A colour centre with 11 nuclei, in a field

An electron spin 1/2 has H = 300 Sᶻ + Σ A S·I (model values, MHz) with 1 × ¹⁵N (I = 1/2, A = 40), 3 × ¹³C (I = 1/2, A = 20), 1 × ¹³C (I = 1/2, A = 15), 1 × ¹³C (I = 1/2, A = 12), 3 × ¹³C (I = 1/2, A = 4) and 2 × ¹³C (I = 1/2, A = 2). Bound the lowest energy E at M = Sᶻ + Σ Iᶻ = −4, 0 and 4.

Bounds are rounded outwards (lower ones down, upper ones up), and the pieces' minima and the coefficients in Hψ/ψ are rounded down. Gains and percentages come from the printed bounds.

A star of bonds has no sign problem, so by Perron–Frobenius each group's total spin K is maximal in the lowest state, K = (1/2, 3/2, 1/2, 1/2, 3/2, 1). Give each a piece A S·K + βSᶻ − μm, with m = Sᶻ + Kᶻ. These sum to H − μM if Σβ = 300 + 5μ, and then E ≥ μM + the sum of their minima. Their lower Breit–Rabi levels are −A/4 − μm − ½√(A²(K+½)² + 2Aβm + β²), or AK/2 ± β/2 − μm in the stretched states m = ±(K+½). With μ = 0, β = (117, 81, 44, 35, 16, 7) gives E ≥ −71.825 − 58.388 − 26.994 − 21.500 − 11.584 − 4.743 = −195.034 at every M.

Barta's bound is E ≥ min Hψ/ψ for any ψ > 0, with the off-diagonal elements made negative. View a group as 2K qubits with n up, and take ψ = Π zⁿ. To the diagonal energy, flip-flops add −Σ|A|z(2K − n)/2 with the electron up, and −Σ|A|n/(2z) with it down.

M = −4. The basis state Sᶻ = −1/2, Kᶻ = (1/2, −1/2, −1/2, −1/2, −3/2, −1) gives E ≤ −(300 + 40×1/2 − 20×1/2 − 15×1/2 − 12×1/2 − 4×3/2 − 2×1)/2 = −144.25. With μ = −12.8 the minima are:
  A = 40, β = 124.2, at m = 0: −10 − ½√(40² + 124.2²) ≥ −75.242
  A = 20, β = 124.3, at m = −1: −5 − 12.8 − ½√(40² − 4972 + 124.3²) ≥ −72.752
  A = 15, β = 5.3, at m = 0: −3.75 − ½√(15² + 5.3²) ≥ −11.705
  A = 12, β = −1.5, at m = −1 (stretched): 3 + 0.75 − 12.8 ≥ −9.050
  A = 4, β = −5.7, at m = −1: −1 − 12.8 − ½√(8² + 45.6 + 5.7²) ≥ −19.761
  A = 2, β = −10.6, at m = −3/2 (stretched): 1 + 5.3 − 19.2 ≥ −12.900
So E ≥ −75.242 − 72.752 − 11.705 − 9.050 − 19.761 − 12.900 + 51.2 = −150.21. With z = (6.74, 3.76, 1.45, 0.901, 0.188, 0.0858), Hψ/ψ is at least:
  electron up, Σn = 1: −150.931 + 154.8n₁ + 47.6n₂ + 18.375n₃ + 11.406n₄ + 2.376n₅ + 1.085n₆, least at (0, 0, 0, 0, 0, 1): −149.846
  electron down, Σn = 2: −114.25 − 22.968n₁ − 12.66n₂ − 12.673n₃ − 12.66n₄ − 12.639n₅ − 12.656n₆, least at (1, 0, 1, 0, 0, 0): −149.891
So E ≥ −149.891 by Barta. Diagonalizing 24 states certifies [−147.1508, −147.1507], with ⟨Kᶻ⟩ ≈ (0.47, −0.52, −0.48, −0.49, −1.50, −1.00).

M = 0. The basis state Sᶻ = −1/2, Kᶻ = (1/2, 3/2, 1/2, 1/2, −3/2, −1) gives E ≤ −(300 + 40×1/2 + 20×3/2 + 15×1/2 + 12×1/2 − 4×3/2 − 2×1)/2 = −177.75. With μ = −4 the minima are:
  A = 40, β = 115, at m = 0: −10 − ½√(40² + 115²) ≥ −70.879
  A = 20, β = 80, at m = 1: −5 + 4 − ½√(40² + 3200 + 80²) ≥ −53.916
  A = 15, β = 43, at m = 0: −3.75 − ½√(15² + 43²) ≥ −26.521
  A = 12, β = 35, at m = 0: −3 − ½√(12² + 35²) ≥ −21.500
  A = 4, β = 8, at m = −2 (stretched): 3 − 4 − 8 ≥ −9.000
  A = 2, β = −1, at m = −3/2 (stretched): 1 + 0.5 − 6 ≥ −4.500
So E ≥ −70.879 − 53.916 − 26.521 − 21.500 − 9.000 − 4.500 = −186.316. With z = (4.9, 4.9, 4.9, 4.9, 1, 1), Hψ/ψ is at least:
  electron up, Σn = 5: −204.9 + 118n₁ + 59n₂ + 44.25n₃ + 35.4n₄ + 4n₅ + 2n₆, least at (0, 0, 0, 0, 3, 2): −188.9
  electron down, Σn = 6: −114.25 − 24.082n₁ − 12.041n₂ − 9.031n₃ − 7.225n₄ − 4n₅ − 2n₆, least at (1, 3, 1, 1, 0, 0): −190.711
So E ≥ −190.711 by Barta. Diagonalizing 144 states certifies [−180.07028, −180.07027], with ⟨Kᶻ⟩ ≈ (0.50, 1.50, 0.50, 0.50, −1.50, −1.00).

M = 4. The basis state Sᶻ = −1/2, Kᶻ = (1/2, 3/2, 1/2, 1/2, 3/2, 0) gives E ≤ −(300 + 40×1/2 + 20×3/2 + 15×1/2 + 12×1/2 + 4×3/2)/2 = −184.75. With μ = −1 the minima are:
  A = 40, β = 114, at m = 0: −10 − ½√(40² + 114²) ≥ −70.407
  A = 20, β = 79, at m = 1: −5 + 1 − ½√(40² + 3160 + 79²) ≥ −56.443
  A = 15, β = 43, at m = 0: −3.75 − ½√(15² + 43²) ≥ −26.521
  A = 12, β = 34, at m = 0: −3 − ½√(12² + 34²) ≥ −21.028
  A = 4, β = 16, at m = 1: −1 + 1 − ½√(8² + 128 + 16²) ≥ −10.584
  A = 2, β = 9, at m = −1/2: −0.5 − 0.5 − ½√(3² − 18 + 9²) ≥ −5.243
So E ≥ −70.407 − 56.443 − 26.521 − 21.028 − 10.584 − 5.243 − 4 = −194.226. With z = (8.6, 17, 23, 29, 90, 180), Hψ/ψ is at least:
  electron up, Σn = 9: −1814.25 + 192n₁ + 180n₂ + 180n₃ + 180n₄ + 182n₅ + 181n₆, least at (0, 3, 1, 1, 2, 2): −188.25
  electron down, Σn = 10: −114.25 − 22.326n₁ − 10.589n₂ − 7.827n₃ − 6.207n₄ − 2.023n₅ − 1.006n₆, least at (1, 3, 1, 1, 3, 1): −189.452
So E ≥ −189.452 by Barta. Diagonalizing 24 states certifies [−187.00865, −187.00864], with ⟨Kᶻ⟩ ≈ (0.50, 1.50, 0.50, 0.50, 1.50, 0.0004).

Each bound's distance from the upper end of E's enclosure, relative to that end's gain below the basis state. The last two bounds optimize a log ψ that is quadratic in the n's:
M | gain | pieces | Barta | quadratic, lower | quadratic, upper
−4 | 2.9007 | 105% | 94% | −147.1508 (<0.01%) | −147.1507 (<0.01%)
0 | 2.32027 | 269% | 459% | −180.07034 (<0.01%) | −180.07027 (<0.01%)
4 | 2.25864 | 320% | 108% | −187.00866 (<0.01%) | −187.00864 (<0.01%)